Pairing of 15 active spin-½ atoms in shells of a 2:1 oblate trap: quasi-spin bounds

Above four frozen levels, the model keeps three levels at ε = 0, 1, 2 (in model units), with room for 9, 12, 16 time-reversed pairs. Of the 15 spin-½ atoms, one in level 1 stays unpaired (seniority 1), and its fixed energy 0 is left out. With p_j pairs in level j, and S₊ = Σ S_j₊ creating a pair in any state,
H = 2 p₂ + 4 p₃ − G S₊S₋, G = 0.06.
Bound the lowest energy E in this sector.

Bounds are rounded outwards (lower ones down, upper ones up), and the terms that go into them to the safe side. Gaps come from the printed numbers, unless stated otherwise.

Blocking leaves Ω = 8, 12, 16 places for 7 pairs. The levels are quasi-spins 4, 6, 8, with S_j₊S_j₋ = p_j(Ω_j − p_j + 1). The Fermi sea p = (7, 0, 0) gives E ≤ 0 − 0.06·(7·2) = −0.84. The total quasi-spin is ≤ 18, so its Casimir gives S₊S₋ ≤ 7·30 = 210 and E ≥ 0 − 0.06·210 = −12.6. The state φ that attains 210 fills each level to 7/36, and has energy (7/36)·88 − 12.6 ≤ 4.512.

Schur complement. The state φ draws 7 of 36 places without replacement, so its energy variance is (7·29/35)·[304/36 − (88/36)²] ≤ 14.321. Orthogonal to φ the quasi-spin is ≤ 17, so S₊S₋ ≤ 6·29 and H ≥ 0 − 0.06·174 = −10.44. With φ's energy rounded down, the lower root of (4.5111 − E)(−10.44 − E) = 14.321 gives E ≥ −11.344.

Two-level pieces. Write H as a sum of two pieces, each with one step of the spectrum and a share of G, so that E is at least the sum of their minima. With q pairs above level k, a piece is tridiagonal in q, for two quasi-spins that Perron–Frobenius makes maximal.
k | piece | quasi-spins | q | lowest ≥
1 | 2 q − 0.0462 S₊S₋ | 4, 14 | 0 to 7 | −2.1527
2 | 2 q − 0.0138 S₊S₋ | 10, 8 | 0 to 7 | −1.5085
Piece 1 has diagonal (−0.6468, −0.1252, 0.5812, 1.4724, 2.5484, 3.8092, 5.2548, 6.8852) and off-diagonal −0.0462·(√392, √972, √1560, √2000, √2160, √1932, √1232). Shifted by 2.1527, its pivots are 1.51, 1.47, 1.32, 1.11, 0.858, 0.591, 0.426, 2.9 > 0.
Piece 2 has diagonal (−1.3524, 0.5372, 2.482, 4.482, 6.5372, 8.6476, 10.8132, 13.034) and off-diagonal −0.0138·(√1568, √2700, √3360, √3536, √3240, √2508, √1400). Shifted by 1.5085, its pivots are 0.156, 0.133, 0.117, 0.542, 6.80, 10.1, 12.3, 15 > 0.
Summing both, E ≥ −3.662.

Barta. No off-diagonal element of H is positive, so E is at least the least local energy Hψ/ψ of any ψ > 0. With the amplitude Π x_j^p_j on each placement of the 7 pairs, Hψ/ψ = Σ 2ε_j p_j − G[7 + (Σ p_j/x_j)(Σ (Ω_j − p_j) x_j)]. For x = 1, 0.303, 0.179, the five lowest of the 36 fillings p and the highest are
(0, 7, 0): 14 − 0.06·(7 + 23.1024·12.379) ≥ −3.580
(7, 0, 0): 0 − 0.06·(7 + 7·7.5) ≥ −3.570
(0, 0, 7): 28 − 0.06·(7 + 39.1062·13.247) ≥ −3.503
(0, 6, 1): 16 − 0.06·(7 + 25.388573·12.503) ≥ −3.466
(0, 1, 6): 26 − 0.06·(7 + 36.8199·13.123) ≥ −3.412
(3, 0, 4): 16 − 0.06·(7 + 25.3464·10.784) ≥ −0.821
So E ≥ −3.580.

Cauchy–Schwarz. With weights w = 0.39, 0.35, 0.26 of sum 1, S₊S₋ ≤ Σ S_j₊S_j₋/w_j, so H ≥ Σ f_j(p_j) with convex f_j:
f₁ = −(0.06/0.39) p(9 − p), increments −1.231, −0.923, −0.615, −0.308, 0, 0.308, 0.615, 0.923
f₂ = 2 p − (0.06/0.35) p(13 − p), increments −0.057, 0.286, 0.629, 0.971, …, 3.714
f₃ = 4 p − (0.06/0.26) p(17 − p), increments 0.308, 0.769, 1.231, 1.692, …, 7.231
The 7 smallest increments end at 0.286 (next: 0.308) and give p = (5, 2, 0), so E ≥ −3.077 + 0.2285 + 0 ≥ −2.849.

The projected BCS state (S₁₊ + 0.24 S₂₊ + 0.12 S₃₊)⁷|blocked⟩/7! has a squared norm of about 65.5, the t⁷ coefficient of (1 + t)⁸ (1 + 0.0576 t)¹² (1 + 0.0144 t)¹⁶. It has ⟨p⟩ ≈ 5.48, 1.13, 0.396 and, from unrounded values, Σ 2ε_j⟨p_j⟩ ≤ 3.83709 and ⟨S₊S₋⟩ ≥ 104.44144, so E ≤ 3.83709 − 0.06·104.44144 ≤ −2.4293. Barta's least and greatest local energies Hψ/ψ for a converged ψ > 0 (36 components, 10 ms) give −2.4520 ≤ E ≤ −2.4519, with ⟨p⟩ ≈ 5.54, 1.08, 0.385. That upper bound is a gain of 1.6119 on the sea, of which this projected state misses 1.4%.

The column G = 0.06 gives the gap from each lower bound above to −2.4519, as a share of that gain. The other two use their own gains, and retuned, unrounded bounds.
method | G = 0.015 | G = 0.06 | G = 0.24 | time
Casimir | 7579% | 630% | 49% | <1 ms
Schur | 8319% | 552% | 26% | <1 ms
two-level pieces | 53% | 75% | 1.9% | 10 ms
Barta | 263% | 70% | 1.3% | 20 ms
Cauchy–Schwarz | 0.15% | 25% | 9.4% | 30 ms